Replacing the long-range repulsion in a C₁₀H₁₀ non-Kekulé diradical with one square by a short-range lower bound

The molecule is C₁₀H₁₀, with the SMILES [CH2]C(=C)C(=C)C1=CC([CH2])=C1. Its 10 carbons, numbered in that order, have one π orbital each, and the 10 bonds are 1–2–3, 4–5, 6–7–8–9, 2–4, 4–6, 6–10 and 8–10. The Hamiltonian is H = −t Σ hᵢⱼ + U Σ nᵢ↑nᵢ↓ + Σ Vᵢⱼ(nᵢ − 1)(nⱼ − 1), where hᵢⱼ = Σσ (c†ᵢσ cⱼσ + h.c.) hops along a bond. Here t = 2.4 eV and U = 11.13 eV. The geometry is idealized as flat, with bonds of 1.4 Å, regular rings, radial bonds from the rings and 120° angles in the chains; 1–2–4–5 and 2–4–6–7 are trans. The last sum has each pair of atoms once. At r Å apart, Vᵢⱼ is the Mataga–Nishimoto form U/(1 + Ur/14.4) rounded to 0.01 eV, which at the shortest distances gives 5.35 eV at 1.40 Å, 4.40 eV at 1.98 Å and 3.87 eV at 2.425 Å.

E₀ is the lowest energy of this finite Pariser–Parr–Pople model with 10 π electrons. How much of the repulsion can a short-range model keep, while staying below it as an operator?

Bounds are rounded outwards (lower ones down, upper ones up), and the uniform repulsion W is rounded down. Errors come from the printed numbers.

Up to one-body terms the repulsion is ½Σᵢⱼ Vᵢⱼnᵢnⱼ, with Vᵢᵢ = U. Some of its rows are:
atom 1: 11.13, 5.35, 3.87, 3.87, 2.88, 3.52, 2.64, 2.64, 2.16, 3.53
atom 2: 5.35, 11.13, 5.35, 5.35, 3.87, 3.87, 2.83, 2.59, 2.09, 3.28
atom 3: 3.87, 5.35, 11.13, 3.87, 3.52, 2.88, 2.29, 2.09, 1.74, 2.49
atom 4: 3.87, 5.35, 3.87, 11.13, 5.35, 5.35, 3.71, 3.08, 2.37, 3.71
atom 5: 2.88, 3.87, 3.52, 5.35, 11.13, 3.87, 3.28, 2.59, 2.09, 2.83
atom 6: 3.52, 3.87, 2.88, 5.35, 3.87, 11.13, 5.35, 4.40, 3.08, 5.35
atom 7: 2.64, 2.83, 2.29, 3.71, 3.28, 5.35, 11.13, 5.35, 3.71, 4.40
atom 8: 2.64, 2.59, 2.09, 3.08, 2.59, 4.40, 5.35, 11.13, 5.35, 5.35

Put xᵢ = nᵢ − 1, so that Σxᵢ = 0; all eigenvalues below are on such neutral vectors. If V − W is positive semidefinite on them, dropping ½x·(V − W)x can only lower the energy. This is Onsager's argument, and it leaves the repulsion W and a one-body potential. The simpler model's ground state, tried in the full H, also gives an upper bound. A uniform on-site W can be as large as V's least eigenvalue, 4.529 eV, whose charge pattern is (0.09, −0.36, 0.11, 0.53, −0.21, −0.52, 0.30, −0.29, 0.06, 0.29). With W = 4.52 eV, the dropped term's mean in H's numerical ground state is spread over V's eigenvectors as follows.

eigenvalue v | ⟨x²⟩ along it | ½(v − 4.52)⟨x²⟩
4.529 | 0.4958 | 0.002
4.789 | 0.4547 | 0.061
5.384 | 0.4266 | 0.184
6.116 | 0.3824 | 0.305
6.472 | 0.2381 | 0.232
7.040 | 0.1991 | 0.251
8.435 | 0.1852 | 0.363
9.707 | 0.1047 | 0.272
15.129 | 0.0361 | 0.191

A small semidefinite program then chooses, for each of three ranges, a W that is positive semidefinite on neutral vectors and makes that mean nearly least, and V − W ⪰ 0 is checked exactly after rounding. The table has each entry where some W isn't 0.

atom or pair | V | W on-site | W up to one bond | W up to two bonds
1 | 11.13 | 6.35 | 6.41 | 7.52
2 | 11.13 | 3.95 | 6.15 | 7.92
3 | 11.13 | 6.35 | 6.87 | 7.55
4 | 11.13 | 4.08 | 5.95 | 7.35
5 | 11.13 | 5.88 | 6.59 | 6.91
6 | 11.13 | 4.14 | 5.54 | 6.03
7 | 11.13 | 5.38 | 6.61 | 6.96
8 | 11.13 | 3.50 | 5.73 | 8.19
9 | 11.13 | 7.27 | 7.42 | 9.77
10 | 11.13 | 5.36 | 6.26 | 6.12
1–2 | 5.35 | 0 | 0.81 | 2.07
2–3 | 5.35 | 0 | 0.95 | 2.17
2–4 | 5.35 | 0 | 0.81 | 2.16
4–5 | 5.35 | 0 | 0.72 | 1.59
4–6 | 5.35 | 0 | 0.60 | 1.28
6–7 | 5.35 | 0 | 0.84 | 0.82
6–10 | 5.35 | 0 | 0.63 | 0.43
7–8 | 5.35 | 0 | 0.67 | 1.97
8–9 | 5.35 | 0 | 1.07 | 3.29
8–10 | 5.35 | 0 | 0.61 | 1.53
1–3 | 3.87 | 0 | 0 | 0.70
1–4 | 3.87 | 0 | 0 | 0.88
2–5 | 3.87 | 0 | 0 | 0.63
2–6 | 3.87 | 0 | 0 | 0.37
3–4 | 3.87 | 0 | 0 | 0.77
4–7 | 3.71 | 0 | 0 | 0.02
4–10 | 3.71 | 0 | 0 | 0.11
5–6 | 3.87 | 0 | 0 | 0.34
6–8 | 4.40 | 0 | 0 | 0.42
7–9 | 3.71 | 0 | 0 | 1.26
7–10 | 4.40 | 0 | 0 | 0.26
9–10 | 3.71 | 0 | 0 | 0.80

Each interacting model's energy is certified by Barta's inequality in Lieb's cone of spin-reflection-positive states, in about 0.8 s. The best determinant found, with Sᶻ = 1, gives −14.941 eV, which is 1.494 eV above the last row's upper bound. Errors are measured from that bound, as shares of this correlation energy.

W | largest eigenvalue of V − W | dropped term's mean in H's state | Σ⟨nᵢ↑nᵢ↓⟩ in the simpler model | E₀ ≥ | E₀ ≤ | lower bound's error
none (Hartree) | 15.13 | 7.563 | degenerate | −27.011 | – | 708%
uniform on-site | 10.61 | 1.861 | 1.51 | −18.550 | −16.133 | 142%
on-site | 10.06 | 1.287 | 1.40 | −17.861 | −16.272 | 95%
up to one bond | 7.26 | 0.553 | 1.33 | −17.023 | −16.396 | 39%
up to two bonds | 3.70 | 0.277 | 1.29 | −16.724 | −16.422 | 19%
all of V | 0.00 | 0.000 | 1.26 | −16.436 | −16.435 | –

Cutting V off in the fluctuations x, while keeping the one-body potential, isn't safe. Taking U alone or U and the bonds' Vᵢⱼ as W leaves least eigenvalues of −6.60 and −7.82 eV in V − W, and gives energies of about −11.434 and −16.282 eV, both above E₀.